The mixture A₅B₃C₃ in a three-dimensional trap, with Gaussian forces

Five bosons A of mass 2, three bosons B of mass 4 and three bosons C of mass 1 move in ℝ³, each with p²/2m + ½mx² (ħ = ω = 1). A pair at distance r has V = −0.4 exp(−r²) for AA, V = 0.2 exp(−r²) for AB, V = −0.8 exp(−r²) for AC, V = −0.4 exp(−r²) for BB, V = −0.6 exp(−r²) for BC and V = 0 for CC. E is the ground-state energy.

Bounds, including those on the pairs' levels, are rounded outwards (lower ones down, upper ones up); a tiny safety margin can shift even round values. The gap and percentages come from the printed numbers.

The total mass is 10 + 12 + 3 = 25. Post's identity makes H − 3/2 a sum of pair terms ½wp² + ½kr² + V, with k = mm′/25 and w = (m + m′)²/(25mm′). Bazley's projection certifies their levels.
pair | number | k | w | √(wk) | first order | level ≥
AA | 10 | 4/25 | 4/25 | 0.1600 | 0.2400 − 0.1414 | 0.0717
AB | 15 | 8/25 | 9/50 | 0.2400 | 0.3600 + 0.0864 | 0.4414
AC | 15 | 2/25 | 9/50 | 0.1200 | 0.1800 − 0.2024 | −0.1416
BB | 3 | 16/25 | 4/25 | 0.3200 | 0.4800 − 0.2177 | 0.2499
BC | 9 | 4/25 | 1/4 | 0.2000 | 0.3000 − 0.1778 | 0.0764
CC | 3 | 1/25 | 4/25 | 0.08000 | 0.1200 + 0 | 0.1199
So E ≥ 1.5 + 10 × 0.0717 + 15 × 0.4414 − 15 × 0.1416 + 3 × 0.2499 + 9 × 0.0764 + 3 × 0.1199 = 8.5110.

The internal kinetic energy of A₅, B₃ and C₃ can be reshared, since any normalized mix of pᵢ − P/N, pⱼ − P′/N′ and two species' relative momentum is conjugate to r, with P and P′ their total momenta. A share s from N bosons of total mass M gives like pairs w = 4s/M, and n unlike pairs √w = Σ√(s(N − 1)²/Mn) + √((M + M′)²/25MM′n). A gives 0.488 (was 2/5) to AA, 0.171 (was 12/25) to AB and 0.341 (was 3/25) to AC; B gives 0.197 (was 2/5) to AB, 0.547 (was 12/25) to BB and 0.256 (was 3/25) to BC; C gives 0.585 (was 2/5) to AC, 0.381 (was 12/25) to BC and 0.034 (was 3/25) to CC (0.83 s to optimize).
pair | w, rounded down | √(wk) | first order | level ≥
AA | 0.488 × 2/5 ≥ 0.19520 | 0.1767 | 0.2651 − 0.1310 | 0.1100
AB | [√(0.171 × 8/75) + √(0.197 × 1/45) + √(121/11250)]² ≥ 0.092981 | 0.17249 | 0.2587 + 0.1048 | 0.3567
AC | [√(0.341 × 8/75) + √(0.585 × 4/45) + √(169/11250)]² ≥ 0.29302 | 0.1531 | 0.2297 − 0.1608 | −0.0175
BB | 0.547 × 1/3 ≥ 0.18233 | 0.3416 | 0.5124 − 0.2106 | 0.2898
BC | [√(0.256 × 1/27) + √(0.381 × 4/27) + √(1/36)]² ≥ 0.25162 | 0.20065 | 0.3010 − 0.1773 | 0.0781
CC | 0.034 × 4/3 ≥ 0.045333 | 0.04258 | 0.0639 + 0 | 0.0638
Now E ≥ 1.5 + 10 × 0.1100 + 15 × 0.3567 − 15 × 0.0175 + 3 × 0.2898 + 9 × 0.0781 + 3 × 0.0638 = 9.4517.

From above take exp(−½Σar²), with a = 0.26 for AA, 0.28 for AB, 0.19 for AC, 0.8 for BB, 0.26 for BC and 0.05 for CC. A pair has ⟨r²⟩ = (3/2)R and ⟨exp(−r²)⟩ = (1 + R)^(−3/2), where R is its resistance in a network of conductances a. Modes within A have stiffness 5 × 0.26 + 3 × 0.28 + 3 × 0.19 = 2.71, within B have stiffness 5 × 0.28 + 3 × 0.8 + 3 × 0.26 = 4.58 and within C have stiffness 5 × 0.19 + 3 × 0.26 + 3 × 0.05 = 1.88. Energies are rounded up.
pair | R | (3/4)a(1/m + 1/m′) | (3/4)kR | ⟨V⟩ | all such pairs
AA | 2/2.71 ≈ 0.73801 | 0.19500 | 0.08857 | −0.17457 | 1.09000
AB | (4/5)/2.71 + (2/3)/4.58 + 1/5.485 ≈ 0.62308 | 0.15750 | 0.14954 | 0.09673 | 6.05655
AC | (4/5)/2.71 + (2/3)/1.88 + 1/4.3528 ≈ 0.87955 | 0.21375 | 0.05278 | −0.31046 | −0.65895
BB | 2/4.58 ≈ 0.43668 | 0.30000 | 0.20961 | −0.23228 | 0.83199
BC | (2/3)/4.58 + (2/3)/1.88 + 1/4.03787 ≈ 0.74783 | 0.24375 | 0.08974 | −0.25965 | 0.66456
CC | 2/1.88 ≈ 1.064 | 0.07500 | 0.03192 | 0 | 0.32076
With the centre of mass, E ≤ 9.8050.

So 9.4517 ≤ E ≤ 9.8050. The gap 0.3533 is 3.2% of the trial state's Σ|⟨V⟩| = 10.9, and resharing closed 73% of Post's. Gaussians of the unrounded widths overshoot the reshared levels by totals of 0.0237 for AA, 0.0224 for AB, 0.1452 for AC, 0.0020 for BB, 0.0391 for BC and 0.0002 for CC, leaving 0.1207 for the trial state's extra kinetic energy and rounding. Attraction wins, as E is below the free 16.5.

Changing only AB gives:
V for AB | A's share to AB | Post | reshared | upper
−0.2 exp(−r²) | 0.297 | 5.922 | 6.498 | 6.769
0.1 exp(−r²) | 0.203 | 7.918 | 8.752 | 9.072
0.4 exp(−r²) | 0.117 | 9.582 | 10.733 | 11.217